A renormalized lower bound for the spin-1 XXZ chain with single-ion anisotropy and a field along x

Each site n ∈ ℤ has a spin Sₙ of length 1 (ħ = 1), and

H = Σₙ [SˣₙSˣₙ₊₁ + SʸₙSʸₙ₊₁ + 2 SᶻₙSᶻₙ₊₁ − 0.5 (Sᶻₙ)² − Sˣₙ].

Bound the ground-state energy per site, e, by consistent marginals that a matrix-product tensor compresses.

Bounds are rounded outwards (lower ones down, upper ones up). Gaps come from the printed numbers.

Turning every second spin by π about x makes the summand SˣₙSˣₙ₊₁ − SʸₙSʸₙ₊₁ − 2 SᶻₙSᶻₙ₊₁ − 0.5 (Sᶻₙ)² − Sˣₙ, and all below is in that frame. Take the matrix-product state with A(+) = [[20, −1], [1, 0]], A(0) = [[2, 7], [−7, 1]] and A(−) = [[0, 1], [−1, −4]]. On the entries 11, 12, 22 of a symmetric M, its transfer map M → ΣAMAᵀ is [[404, −12, 51], [6, −49, 3], [51, −6, 17]], with leading eigenvalue 410.43. Contracting with the left and right fixed points [[0.885, −0.012], [−0.012, 0.115]] and [[0.885, 0.012], [0.012, 0.115]] (shown rounded) gives ⟨SˣₙSˣₙ₊₁⟩ = −0.09965, ⟨SʸₙSʸₙ₊₁⟩ = 0.12744, ⟨SᶻₙSᶻₙ₊₁⟩ = 0.92703, ⟨(Sᶻₙ)²⟩ = 0.95818 and ⟨Sˣₙ⟩ = 0.14891, so e ≤ −2.7091. Bond dimension χ = 32 gives e ≤ −2.71369. The best product state found has −2.57693, which puts the correlation energy at about 0.13676. Gaps to −2.71369, in brackets below, are fractions of that.

Minimizing the energy over density matrices of a window whose left and right marginals agree gives e ≥ −3.145 on 2 sites (315%), −2.746 on 3 (24%), −2.7223 on 4 (6.3%) and −2.7164 on 5 (2.0%), the last in 7 s.

Beyond four sites, keep only ω = (1⊗W⊗1)ρ(1⊗W⊗1)ᵀ, of side 9χ², where W sends the inner spins to the product of their matrices: ++ → [[399, −20], [20, −1]], +0 → [[47, 139], [2, 7]], +− → [[1, 24], [0, 1]], 0+ → [[47, −2], [−139, 7]], 00 → [[−45, 21], [−21, −48]], 0− → [[−7, −26], [−1, −11]], −+ → [[1, 0], [−24, 1]], −0 → [[−7, 1], [26, −11]], −− → [[−1, −4], [4, 15]], and so on. If R and L multiply in one more spin's matrix on the right and on the left, the next length's ω′ ⪰ 0 has tr_right ω′ = (1⊗R)ω(1⊗R)ᵀ and tr_left ω′ = (L⊗1)ω(L⊗1)ᵀ. The state is also averaged over the rotation by π about x, which the four-site ρ must respect. The true state meets all these conditions whatever the tensor, so each entry below is a lower bound on e. A column ends when it stalls, closes the gap or grows costly.

sites | side of ρ | the tensor above | a χ = 3 tensor with energy −2.71341
6 | 729 | −2.7153 (1.2%), 0.2 s | −2.71464 (0.69%), 1 s
8 | 6561 | −2.7150 (0.96%), 0.3 s | −2.71410 (0.30%), 3 s
12 | 3¹² | −2.71491 (0.89%), 0.5 s | −2.71404 (0.26%), 6 s
16 | 3¹⁶ | not run | −2.71404 (0.26%), 10 s

Compression leaves a gap of 0.00035 at best in this table, 7.7 times smaller than the 0.00271 of five full sites. A random χ = 2 tensor gives −2.7155 (1.3%) on 12 sites. Altogether −2.71404 ≤ e ≤ −2.71369. The lower bound comes from the table's entry for 16 sites and χ = 3, and the upper from the state with χ = 32, by separate certificates that are not printed.

uncertified mean, in the turned frame | optimum on 16 sites, χ = 3 | a trial state of large χ
SˣₙSˣₙ₊₁ | −0.1244 | −0.1233
SʸₙSʸₙ₊₁ | 0.1470 | 0.1458
SᶻₙSᶻₙ₊₁ | 0.9166 | 0.9174
(Sᶻₙ)² | 0.9508 | 0.9513
Sˣₙ | 0.1340 | 0.1343